Is there a gap in a qubit chain with the move 011 ↔ 110?

Each site of an infinite chain has the states |0⟩, |1⟩, and H = Σhᵢ, where hᵢ acts on 3 consecutive sites as 2P₁ + P₂, with orthogonal projectors on
P₁: 2|011⟩ − |110⟩
P₂: the span of |000⟩, |001⟩, |101⟩
Bound Δ, the infimum of the positive spectrum over all finite defects and domain walls between zero-energy states.

All bounds are rounded outwards (lower ones down, upper ones up). The percentage width comes from the printed bounds, as does the percentage after “at least”, which is rounded down.

The moves conserve the count N(1). Up to period 3, the repeating pattern on which no term acts is 1.

Upper bounds. H maps a finite defect in such patterns only to other shapes and positions of it, and any positive level among these is at least Δ (z is the Bloch phase per step, tried at ±1). A search of hundreds of defects for low levels gave this example:
- …111 0 111… only hops, in steps of 2. On it 5H = 15 − 4z − 4z⁻¹. At z = 1 this is 7/5.

On 4 sites, h₁+h₂ splits the strings on which it acts into connected classes:
0000 (and 1 more with this spectrum): 2
0010 (and 4 more with this spectrum): 1
0011 0110 1100: [[13,−4,0], [−4,10,−4], [0,−4,2]]/5, characteristic polynomial 25x³ − 125x² + 144x − 4, eigenvalues 0.0285, 1.74, 3.23
0111 1101: [[8,−4], [−4,7]]/5, characteristic polynomial 5x² − 15x + 8, eigenvalues (15 − √65)/10, (15 + √65)/10
1011 1110: [[13,−4], [−4,2]]/5, characteristic polynomial 5x² − 15x + 2, eigenvalues (15 − √185)/10, (15 + √185)/10

On 5 sites, h₁+h₂+h₃ has these classes:
00000 (and 1 more with this spectrum): 3
00010 (and 4 more with this spectrum): 2
00011 00110 01100 11000: [[18,−4,0,0], [−4,15,−4,0], [0,−4,10,−4], [0,0,−4,7]]/5, characteristic polynomial (x − 2)(x − 3)(25x² − 125x + 78), eigenvalues (25 − √313)/10, 2, 3, (25 + √313)/10
00100 (and 5 more with this spectrum): 1
00111 01101 11001: [[13,−4,0], [−4,15,−4], [0,−4,7]]/5, eigenvalues 1, 11/5, 19/5
01011 01110 11010: [[13,−4,0], [−4,10,−4], [0,−4,7]]/5, characteristic polynomial (x − 2)(25x² − 100x + 59), eigenvalues (10 − √41)/5, 2, (10 + √41)/5
01111 11011 11110: [[8,−4,0], [−4,15,−4], [0,−4,2]]/5, characteristic polynomial 25x³ − 125x² + 134x − 16, eigenvalues 0.136, 1.33, 3.53
10011 10110 11100: [[13,−4,0], [−4,15,−4], [0,−4,2]]/5, characteristic polynomial 25x³ − 150x² + 219x − 30, eigenvalues 0.153, 2.10, 3.75
10111 11101: [[13,−4], [−4,7]]/5, eigenvalues 1, 3

A short certificate, checked exactly, is M = 0.76{h₁,h₂} + 0.24{h₂,h₃} + 0.8{h₁,h₃} + 0.2{h₂,h₄} + {h₁,h₄} + ΣᵢΣ_P aᵢ(P) g(P) Pᵢ ≥ 0, where h = Σg(P) P:
projector | g | a₁, a₂, a₃, a₄ | g − Σa
P₁ | 2 | 1.03, −0.8, 0.42, 0.13 | 1.22
P₂ | 1 | −0.83, 0.19, 0.21, 0.21 | 1.22
The anticommutators have total weight 1 at each distance up to 3, as in H², and farther terms commute and have products ≥ 0. So the translates of M add up to at most H² − 1.22H, and Δ ≥ 1.22.

Lower bounds. Let εₘ be the least nonzero level of m consecutive terms with open ends. Terms more than 2 apart commute, so their products are ≥ 0, and ‖h‖ ≤ 2. Squaring the block and adding its translates, as Knabe did, then gives Δ ≥ (mεₘ − 2² × 2)/(m − 2), which no length below makes positive. More flexibly, a semidefinite program makes Σᵢⱼhᵢhⱼ/(m − |i − j|) − γΣhᵢ/m + Y⊗1 − 1⊗Y ≥ 0 on the block, where Y acts on the excited states of m − 1 terms, within each class of strings that they connect. Over all translates Y cancels and only distant products are missing, so H² ≥ γH and Δ ≥ γ.
m | largest matrix | εₘ ≥ | in the class of | unknowns in Y | γ | seconds
3 | 4 | 0.1362 | 01111 | 19 | 0.931 | 0.09
4 | 6 | 0.1525 | 101111 | 50 | 1.39999 | 0.2
5 | 10 | 0.1521 | 0111111 | – | not run | 0.04
6 | 15 | 0.1537 | 10111111 | – | not run | 0.07
7 | 21 | 0.1536 | 011111111 | – | not run | 0.1
8 | 35 | 0.1538 | 1011111111 | – | not run | 0.2
9 | 56 | 0.1538 | 01111111111 | – | not run | 0.4

What mattered at m = 4. Each version of that inequality is limited by a worst block state (uncertified), whose products at distance 0, 1, … add up to about the best γ, in units of its energy. With Y = 0 it has 3, 6, 49, 42% of its energy on successive terms, whereas Y forces equal shares.
version | % of its energy in the leading parts of h | products by distance | γ
Y = 0 | P₂: 52, P₁: 48 | 1.483, −1.387, −0.502, ≈0 | none
no products beyond distance 2 | P₂: 100 | 1.000, ≈0, ≈0 | 0.999
full | P₂: 71, P₁: 29 | 1.286, 0.571, −0.457, ≈0 | 1.39999

So 1.39999 ≤ Δ ≤ 7/5, a width of under 0.001% of the upper bound. The level ε₉ ≤ 0.1539, with ≈0, <1, ≈0, 1, <1, 5, 3, 56, 35% of its energy on successive terms, lies at least 89% below Δ: the ends put it inside the bulk gap.